Where the heavier nuclei go in HeH₅⁶⁺ as a piece of the square lattice

Sites 1–6 are fixed in the xy plane at (0,0), (0,1), (0,2), (1,1), (2,0) and (2,1), in units of 1.4. Arrangement I has He on 1; II has He on 2; III has He on 3; IV has He on 4; V has He on 5; VI has He on 6. The other sites hold protons. An electron in ℝ³ has H = −½Δ − Σ Zᵢ/rᵢ in atomic units, Zᵢ being the 6 charges and rᵢ its distances to them. How do I, II, III, IV, V and VI rank by the ground energy E, and by E + U with the nuclear repulsion U?

Bounds are rounded outwards (lower ones down, upper ones up). Differences and the percentage come from the printed bounds.

First, each one's point group, its repulsion, and the upper bound from an atomic orbital exp(−Zᵢrᵢ) on the best site:
I (Cs): U = 6/1.4 + 4/√3.92 + 5/2.8 + 4/√9.8 + 1/√15.68 is in [9.62202, 9.62203]. Site 1 feels the potential 1/1.4 + 1/1.98 + 2/2.8 + 1/3.13 ≈ 2.25, and gives E ≤ −4.24.
II (Cs): U = 8/1.4 + 3/√3.92 + 4/2.8 + 4/√9.8 + 1/√15.68 is in [10.18837, 10.18838]. Site 2 feels the potential 3/1.4 + 1/2.8 + 1/3.13 ≈ 2.82, and gives E ≤ −4.78.
III (Cs): U = 6/1.4 + 4/√3.92 + 4/2.8 + 4/√9.8 + 2/√15.68 is in [9.51742, 9.51743]. Site 3 feels the potential 1/1.4 + 1/1.98 + 1/2.8 + 1/3.13 + 1/3.96 ≈ 2.15, and gives E ≤ −4.13.
IV (Cs): U = 7/1.4 + 6/√3.92 + 3/2.8 + 3/√9.8 + 1/√15.68 is in [10.31273, 10.31274]. Site 4 feels the potential 2/1.4 + 3/1.98 ≈ 2.94, and gives E ≤ −4.92.
V (Cs): U = 6/1.4 + 4/√3.92 + 4/2.8 + 4/√9.8 + 2/√15.68 is in [9.51742, 9.51743]. Site 5 feels the potential 1/1.4 + 1/1.98 + 1/2.8 + 1/3.13 + 1/3.96 ≈ 2.15, and gives E ≤ −4.13.
VI (Cs): U = 7/1.4 + 3/√3.92 + 4/2.8 + 5/√9.8 + 1/√15.68 is in [9.79352, 9.79353]. Site 6 feels the potential 2/1.4 + 1/2.8 + 2/3.13 ≈ 2.42, and gives E ≤ −4.40.

By Lieb's monotonicity theorem, E can't fall if none of the 15 distances shrinks. No matching of equal nuclei does that for any two of I, II, III, IV, V and VI.

Write E = −k²/2. Relative to −½Δ + k²/2, each k/rᵢ has the eigenvalue 1/n on the nth shell of Sturmians (hydrogen orbitals with exponent k) about its site. Raising these to 1/(N+1) past shell N can only strengthen the attraction, and dropping them only weaken it, so finite matrices enclose E (Birman–Schwinger). The table has these enclosures, and how many of the 15 pairs they order.
N | I | II | III | IV | V | VI | by E | by E+U | time
2 | [−6.75, −2.82] | [−6.80, −3.16] | [−6.75, −2.80] | [−6.78, −3.12] | [−6.75, −2.77] | [−6.78, −2.94] | 0 | 0 | 0.1 s
4 | [−4.88, −3.90] | [−5.25, −4.29] | [−4.87, −3.82] | [−5.22, −4.46] | [−4.86, −3.75] | [−5.03, −3.95] | 0 | 0 | 0.2 s
6 | [−4.56, −4.28] | [−4.99, −4.68] | [−4.50, −4.17] | [−5.05, −4.85] | [−4.47, −4.10] | [−4.69, −4.35] | 7 | 0 | 0.4 s
8 | [−4.49, −4.36] | [−4.93, −4.79] | [−4.42, −4.27] | [−5.004, −4.919] | [−4.38, −4.21] | [−4.61, −4.46] | 10 | 4 | 1.9 s
10 | [−4.463, −4.396] | [−4.903, −4.837] | [−4.386, −4.310] | [−4.989, −4.942] | [−4.341, −4.256] | [−4.584, −4.506] | 14 | 8 | 6.2 s

N = 10 leaves open III/V in E, and I/III, I/V, I/VI, II/IV, II/VI, III/V, V/VI in E + U. The ground state is invariant under its point group, and the same shells give a floor ρ under the second invariant level. So an invariant Gaussian trial function with variance σ² has Temple's E ≥ ⟨H⟩ − σ²/(ρ − ⟨H⟩).
I: 492 functions (31 s) give E ≤ ⟨H⟩ ≤ −4.435848 and σ² ≤ 0.000105; with ρ = −3.71, E(I) ≥ −4.435848 − 0.000105/0.725848 ≥ −4.43600.
II: 492 functions (31 s) give E ≤ ⟨H⟩ ≤ −4.878345 and σ² ≤ 0.000135; with ρ = −3.65, E(II) ≥ −4.878345 − 0.000135/1.228345 ≥ −4.87846.
III: 492 functions (31 s) give E ≤ ⟨H⟩ ≤ −4.355436 and σ² ≤ 0.000142; with ρ = −3.72, E(III) ≥ −4.355436 − 0.000142/0.635436 ≥ −4.35566.
IV: 492 functions (31 s) give E ≤ ⟨H⟩ ≤ −4.970292 and σ² ≤ 0.000139; with ρ = −3.65, E(IV) ≥ −4.970292 − 0.000139/1.320292 ≥ −4.97040.
V: 492 functions (31 s) give E ≤ ⟨H⟩ ≤ −4.306896 and σ² ≤ 0.000113; with ρ = −3.77, E(V) ≥ −4.306896 − 0.000113/0.536896 ≥ −4.30711.
VI: 492 functions (38 s) give E ≤ ⟨H⟩ ≤ −4.553204 and σ² ≤ 0.000125; with ρ = −3.76, E(VI) ≥ −4.553204 − 0.000125/0.793204 ≥ −4.55337.

With the best bounds above, the differences in E are II − IV in [0.09183, 0.09206], VI − II in [0.32497, 0.32526], I − VI in [0.11720, 0.11753], III − I in [0.08018, 0.08057] and V − III in [0.04832, 0.04877]. So IV < II < VI < I < III < V. The widest enclosure is 0.034% of the least difference between IV and V, 0.663182. The differences in E + U are I − III in [0.02402, 0.02443], V − I in [0.02412, 0.02452], VI − V in [0.02961, 0.03002], II − VI in [0.06958, 0.06989] and IV − II in [0.03229, 0.03254]. So III < I < V < VI < II < IV. I beats V although its nuclei repel more.